Four particles on a line with contact forces, of masses 1, 1, 3 and ∞

In the 1D continuum (ħ = 1), four particles with masses 1, 1, 3 and ∞ have
H = p₁²/2 + p₂²/2 + p₃²/6 − δ(x₁₂) − 2δ(x₁₃) − 4δ(x₁₄) − δ(x₂₃) − 6δ(x₂₄) − 6δ(x₃₄).
E is the bottom of the spectrum, with particle 4 fixed, with no exchange symmetry imposed. Here xᵢⱼ = xᵢ − xⱼ.

Final and intermediate bounds are rounded outwards (lower ones down, upper ones up). Percentage gaps come from the printed bounds.

1. Pairs. If the momentum k is conjugate to a separation x, the lowest level of ak² − gδ(x) is −g²/(4a). A sum of such terms is at least the sum of their minima, and repulsions can be dropped. If each particle splits its kinetic energy equally among its pairs, they get a = 1/3, 2/9, 1/6, 2/9, 1/6, 1/18, and E ≥ −(1/(1/3) + 4/(2/9) + 16/(1/6) + 1/(2/9) + 36/(1/6) + 36/(1/18))/4 = −1971/8 ≥ −246.4.

2. Local energy. The kinks of ψ = exp(−(1/4)(2|x₁₂| + 6|x₁₃| + 16|x₁₄| + 3|x₂₃| + 24|x₂₄| + 72|x₃₄|)) cancel every δ. With the particles in a given order, ψ decays along each gap at a rate that sums the coefficients across it. Let Q = Σ (change of rate at a particle)²/(its mass). With rates in units of 1/4, Hψ/ψ = −(1/32)Q. Up to symmetry the orders are
1234: rates 24, 49, 112; Q = 24² + 25² + 63²/3 = 2524
1243: rates 24, 49, 81; Q = 24² + 25² + 81²/3 = 3388
1324: rates 24, 93, 112; Q = 24² + 69²/3 + 19² = 2524
1342: rates 24, 93, 29; Q = 24² + 69²/3 + 29² = 3004
1423: rates 24, 104, 81; Q = 24² + 23² + 81²/3 = 3292
1432: rates 24, 104, 29; Q = 24² + 75²/3 + 29² = 3292
2134: rates 29, 49, 112; Q = 29² + 20² + 63²/3 = 2564
2143: rates 29, 49, 81; Q = 29² + 20² + 81²/3 = 3428
2314: rates 29, 104, 112; Q = 29² + 75²/3 + 8² = 2780
2413: rates 29, 93, 81; Q = 29² + 12² + 81²/3 = 3172
3124: rates 81, 93, 112; Q = 81²/3 + 12² + 19² = 2692
3214: rates 81, 104, 112; Q = 81²/3 + 23² + 8² = 2780
By Barta's inequality the worst order, 2143, gives E ≥ −(1/32)·3428 = −857/8 ≥ −107.2.

3. The same ψ as a trial state. An order's weight is its relative multiplicity (1 unless marked) over the product of its rates:
Σ weights = 1/131712 + 1/95256 + 1/249984 + 1/64728 + 1/202176 + 1/72384 + 1/159152 + 1/115101 + 1/337792 + 1/218457 + 1/843696 + 1/943488 ≤ 0.000081056,
Σ weights·Q = 2524/131712 + 3388/95256 + 2524/249984 + 3004/64728 + 3292/202176 + 3292/72384 + 2564/159152 + 3428/115101 + 2780/337792 + 3172/218457 + 2692/843696 + 2780/943488 ≥ 0.24777,
so E ≤ −(1/32)·0.24777/0.000081056 ≤ −95.5.

Result: −107.2 ≤ E ≤ −95.5. Relative to the trial state's total binding, 95.5, the gaps are 158% (equal shares) and 12.3% (local energy). Orders equivalent to 2143 hold 10.7% of ψ², and those equivalent to 1342, with the largest weight, hold 19.1%.

The same argument bounds each pair of fragments. Their largest Q add up to one of these values, each shown for one split:
234 and 1: 27² + 75²/3 = 2604
134 and 2: 22² + 78²/3 = 2512
124 and 3: 18² + 26² = 1000
123 and 4: 8² + 1² + 9²/3 = 92
34 and 12: 72²/3 + 2² + 2² = 1736
24 and 13: 24² + 6² + 6²/3 = 624
23 and 14: 3² + 3²/3 + 16² = 268
So the break-up threshold is at least −(1/32)·2604 ≥ −81.4, and the cluster is bound by at least 14.1.

Second case. Four particles with masses 1, 1, 3 and ∞ have
H = p₁²/2 + p₂²/2 + p₃²/6 − 3δ(x₁₂) − 6δ(x₁₃) − 6δ(x₁₄) + δ(x₂₃) − 4δ(x₂₄).

1. Pairs. If each particle splits its kinetic energy equally among its attractive pairs, they get a = 5/12, 1/3, 1/6, 1/4, and E ≥ −(9/(5/12) + 36/(1/3) + 36/(1/6) + 16/(1/4))/4 = −102.4.

2. Local energy. The kinks of ψ = exp(−(1/4)(6|x₁₂| + 18|x₁₃| + 24|x₁₄| − 3|x₂₃| + 16|x₂₄|)) cancel every δ. With rates in units of 1/4, Hψ/ψ = −(1/32)Q. Up to symmetry the orders are
1234: rates 48, 55, 40; Q = 48² + 7² + 15²/3 = 2428
1243: rates 48, 55, 15; Q = 48² + 7² + 15²/3 = 2428
1324: rates 48, 27, 40; Q = 48² + 21²/3 + 13² = 2620
1342: rates 48, 27, 19; Q = 48² + 21²/3 + 19² = 2812
1423: rates 48, 40, 15; Q = 48² + 25² + 15²/3 = 3004
1432: rates 48, 40, 19; Q = 48² + 21²/3 + 19² = 2812
2134: rates 19, 55, 40; Q = 19² + 36² + 15²/3 = 1732
2143: rates 19, 55, 15; Q = 19² + 36² + 15²/3 = 1732
2314: rates 19, 40, 40; Q = 19² + 21²/3 = 508
2413: rates 19, 27, 15; Q = 19² + 12² + 15²/3 = 580
3124: rates 15, 27, 40; Q = 15²/3 + 12² + 13² = 388
3214: rates 15, 40, 40; Q = 15²/3 + 25² = 700
By Barta's inequality the worst order, 1423, gives E ≥ −(1/32)·3004 = −751/8 ≥ −93.88.

3. The same ψ as a trial state.
Σ weights = 1/105600 + 1/39600 + 1/51840 + 1/24624 + 1/28800 + 1/36480 + 1/41800 + 1/15675 + 1/30400 + 1/7695 + 1/16200 + 1/24000 ≤ 0.00051073,
Σ weights·Q = 2428/105600 + 2428/39600 + 2620/51840 + 2812/24624 + 3004/28800 + 2812/36480 + 1732/41800 + 1732/15675 + 508/30400 + 580/7695 + 388/16200 + 700/24000 ≥ 0.72756,
so E ≤ −(1/32)·0.72756/0.00051073 ≤ −44.51.

Result: −93.88 ≤ E ≤ −44.51. Relative to the trial state's total binding, 44.51, the gaps are 130% (equal shares) and 111% (local energy). Orders equivalent to 1423 hold 6.8% of ψ², and those equivalent to 2413, with the largest weight, hold 25.4%.

The same argument bounds each pair of fragments. Their largest Q (0 for one without attraction) add up to one of these values, each shown for one split:
234 and 1: 3²/3 + 19² = 364
134 and 2: 42² + 18²/3 = 1872
124 and 3: 30² + 22² = 1384
123 and 4: 24² + 9² + 15²/3 = 732
34 and 12: 6² + 6² = 72
24 and 13: 16² + 18² + 18²/3 = 688
23 and 14: 24² = 576
So the break-up threshold is at least −(1/32)·1872 = −58.5, which is too low for −44.51 to prove binding.

Third case. Four particles with masses 1, 1, 3 and ∞ have
H = p₁²/2 + p₂²/2 + p₃²/6 − 2δ(x₁₂) − 2δ(x₁₃) − δ(x₁₄) − δ(x₂₃) − 2δ(x₂₄) − 4δ(x₃₄).

1. Pairs. If each particle splits its kinetic energy equally among its pairs, they get a = 1/3, 2/9, 1/6, 2/9, 1/6, 1/18, and E ≥ −(4/(1/3) + 4/(2/9) + 1/(1/6) + 1/(2/9) + 4/(1/6) + 16/(1/18))/4 = −705/8 ≥ −88.13.

2. Local energy. The kinks of ψ = exp(−(1/4)(4|x₁₂| + 6|x₁₃| + 4|x₁₄| + 3|x₂₃| + 8|x₂₄| + 48|x₃₄|)) cancel every δ. With rates in units of 1/4, Hψ/ψ = −(1/32)Q. Up to symmetry the orders are
1234: rates 14, 21, 60; Q = 14² + 7² + 39²/3 = 752
1243: rates 14, 21, 57; Q = 14² + 7² + 57²/3 = 1328
1324: rates 14, 59, 60; Q = 14² + 45²/3 + 1² = 872
1342: rates 14, 59, 15; Q = 14² + 45²/3 + 15² = 1096
1423: rates 14, 66, 57; Q = 14² + 9² + 57²/3 = 1360
1432: rates 14, 66, 15; Q = 14² + 51²/3 + 15² = 1288
2134: rates 15, 21, 60; Q = 15² + 6² + 39²/3 = 768
2143: rates 15, 21, 57; Q = 15² + 6² + 57²/3 = 1344
2314: rates 15, 66, 60; Q = 15² + 51²/3 + 6² = 1128
2413: rates 15, 59, 57; Q = 15² + 2² + 57²/3 = 1312
3124: rates 57, 59, 60; Q = 57²/3 + 2² + 1² = 1088
3214: rates 57, 66, 60; Q = 57²/3 + 9² + 6² = 1200
By Barta's inequality the worst order, 1423, gives E ≥ −(1/32)·1360 = −42.5.

3. The same ψ as a trial state.
Σ weights = 1/17640 + 1/16758 + 1/49560 + 1/12390 + 1/52668 + 1/13860 + 1/18900 + 1/17955 + 1/59400 + 1/50445 + 1/201780 + 1/225720 ≤ 0.00046304,
Σ weights·Q = 752/17640 + 1328/16758 + 872/49560 + 1096/12390 + 1360/52668 + 1288/13860 + 768/18900 + 1344/17955 + 1128/59400 + 1312/50445 + 1088/201780 + 1200/225720 ≥ 0.51787,
so E ≤ −(1/32)·0.51787/0.00046304 ≤ −34.95.

Result: −42.5 ≤ E ≤ −34.95. Relative to the trial state's total binding, 34.95, the gaps are 152% (equal shares) and 21.6% (local energy). Orders equivalent to 1423 hold 4.1% of ψ², and those equivalent to 1342, with the largest weight, hold 17.4%.

The same argument bounds each pair of fragments. Their largest Q add up to one of these values, each shown for one split:
234 and 1: 11² + 51²/3 = 988
134 and 2: 10² + 54²/3 = 1072
124 and 3: 8² + 12² = 208
123 and 4: 10² + 3²/3 + 7² = 152
34 and 12: 48²/3 + 4² + 4² = 800
24 and 13: 8² + 6² + 6²/3 = 112
23 and 14: 3² + 3²/3 + 4² = 28
So the break-up threshold is at least −(1/32)·1072 = −33.5, and the cluster is bound by at least 1.45.